Is there a gap in a chain of 3 species with biased exchange?

Each site of an infinite chain has the states |0⟩, |1⟩, |2⟩, and H = Σhᵢ, where hᵢ acts on 2 consecutive sites as P₁ + P₂ + P₃ + (1/4)P₄, with orthogonal projectors on
P₁: |01⟩ − 2|10⟩
P₂: |02⟩ − 2|20⟩
P₃: |12⟩ − 4|21⟩
P₄: the span of |11⟩, |22⟩
Bound Δ, the infimum of the positive spectrum over all finite defects and domain walls between zero-energy states.

All bounds are rounded outwards (lower ones down, upper ones up). The percentage width comes from the printed bounds, as does the percentage after “at least”, which is rounded down.

The moves conserve the counts N(1) and N(2). Up to period 3, the repeating pattern on which no term acts is 0.

Upper bounds. H maps a finite defect in such patterns only to other shapes and positions of it, and any positive level among these is at least Δ (z is the Bloch phase per step, tried at ±1). A search of hundreds of defects for low levels gave this example:
- …000 1 000… only hops, in steps of 1. On it 5H = 5 − 2z − 2z⁻¹. At z = 1 this is 1/5.

On 3 sites, h₁+h₂ splits the strings on which it acts into connected classes:
001 010 100 (and 1 more with this spectrum): [[1,−2,0], [−2,5,−2], [0,−2,4]]/5, eigenvalues 0, 3/5, 7/5
011 101 110 (and 1 more with this spectrum): [[9,−8,0], [−8,20,−8], [0,−8,21]]/20, characteristic polynomial 400x³ − 1000x² + 661x − 93, eigenvalues 0.192, 0.804, 1.50
012 021 102 120 201 210: [[22,−20,−34,0,0,0], [−20,97,0,0,−34,0], [−34,0,85,−34,0,0], [0,0,−34,73,0,−20], [0,−34,0,0,85,−34], [0,0,0,−20,−34,148]]/85, eigenvalues 0, 3/5 (×2), 7/5 (×2), 2
111 (and 1 more with this spectrum): 1/2
112 121 211 (and 1 more with this spectrum): [[21,−16,0], [−16,68,−16], [0,−16,81]]/68, characteristic polynomial 4624x³ − 11560x² + 8125x − 1317, eigenvalues 0.231, 0.902, 1.37

A short certificate, checked exactly, is M = {h₁,h₂} + ΣᵢΣ_P aᵢ(P) g(P) Pᵢ ≥ 0, where h = Σg(P) P:
projector | g | a₁, a₂ | g − Σa
P₁, P₂ | 1 | 0.6, 0.27 | 0.13
P₃ | 1 | 0.2, 0.67 | 0.13
P₄ | 1/4 | 0.03, 0.09 | 0.13
The anticommutators have total weight 1 at distance 1, as in H², and farther terms commute and have products ≥ 0. So the translates of M add up to at most H² − 0.13H, and Δ ≥ 0.13.

Lower bounds. Let εₘ be the least nonzero level of m consecutive terms with open ends. Terms more than 1 apart commute, so their products are ≥ 0, and ‖h‖ ≤ 1. Squaring the block and adding its translates, as Knabe did, then gives Δ ≥ (mεₘ − 1)/(m − 1), which no length below makes positive. Gosset and Mozgunov's weights j(m + 1 − j) on the terms give (28/27)(ε₆ − 3/28) at m = 6. More flexibly, a semidefinite program makes Σᵢⱼhᵢhⱼ/(m − |i − j|) − γΣhᵢ/m + Y⊗1 − 1⊗Y ≥ 0 on the block, where Y acts on the excited states of m − 1 terms, within each class of strings that they connect. Over all translates Y cancels and only distant products are missing, so H² ≥ γH and Δ ≥ γ.
m | largest matrix | εₘ ≥ | in the class of | Gosset–Mozgunov | unknowns in Y | γ | seconds
2 | 6 | 0.1923 | 011 | none | 5 | 0.146 | 0.05
3 | 12 | 0.1733 | 0011 | none | 47 | 0.199999 | 0.09
4 | 30 | 0.1623 | 00112 | none | – | not run | 0.02
5 | 90 | 0.1556 | 000112 | 0.0139 | – | not run | 0.06
6 | 210 | 0.1526 | 0000112 | 0.0471 | – | not run | 0.2

What mattered at m = 3. Each version of that inequality is limited by a worst block state (uncertified), whose products at distance 0, 1, … add up to about the best γ, in units of its energy. With Y = 0 it has 11, 32, 57% of its energy on successive terms (averaged over degenerate states), whereas Y forces equal shares.
version | % of its energy in the leading parts of h | products by distance | γ
Y = 0 | P₄: 70, P₁: 15, P₂: 15 | 0.4767, −0.4148, 0.0002 | 0.0620
no products beyond distance 1 | P₁: 53, P₂: 47 | 1.000, −0.800 | 0.199999
full | P₁: 57, P₂: 43 | 1.000, −0.800, ≈0 | 0.199999

So 0.199999 ≤ Δ ≤ 1/5, a width of under 0.001% of the upper bound. The level ε₆ ≤ 0.1527, with <1, 2, 7, 20, 69, 2% of its energy on successive terms, lies at least 23% below Δ: the ends put it inside the bulk gap.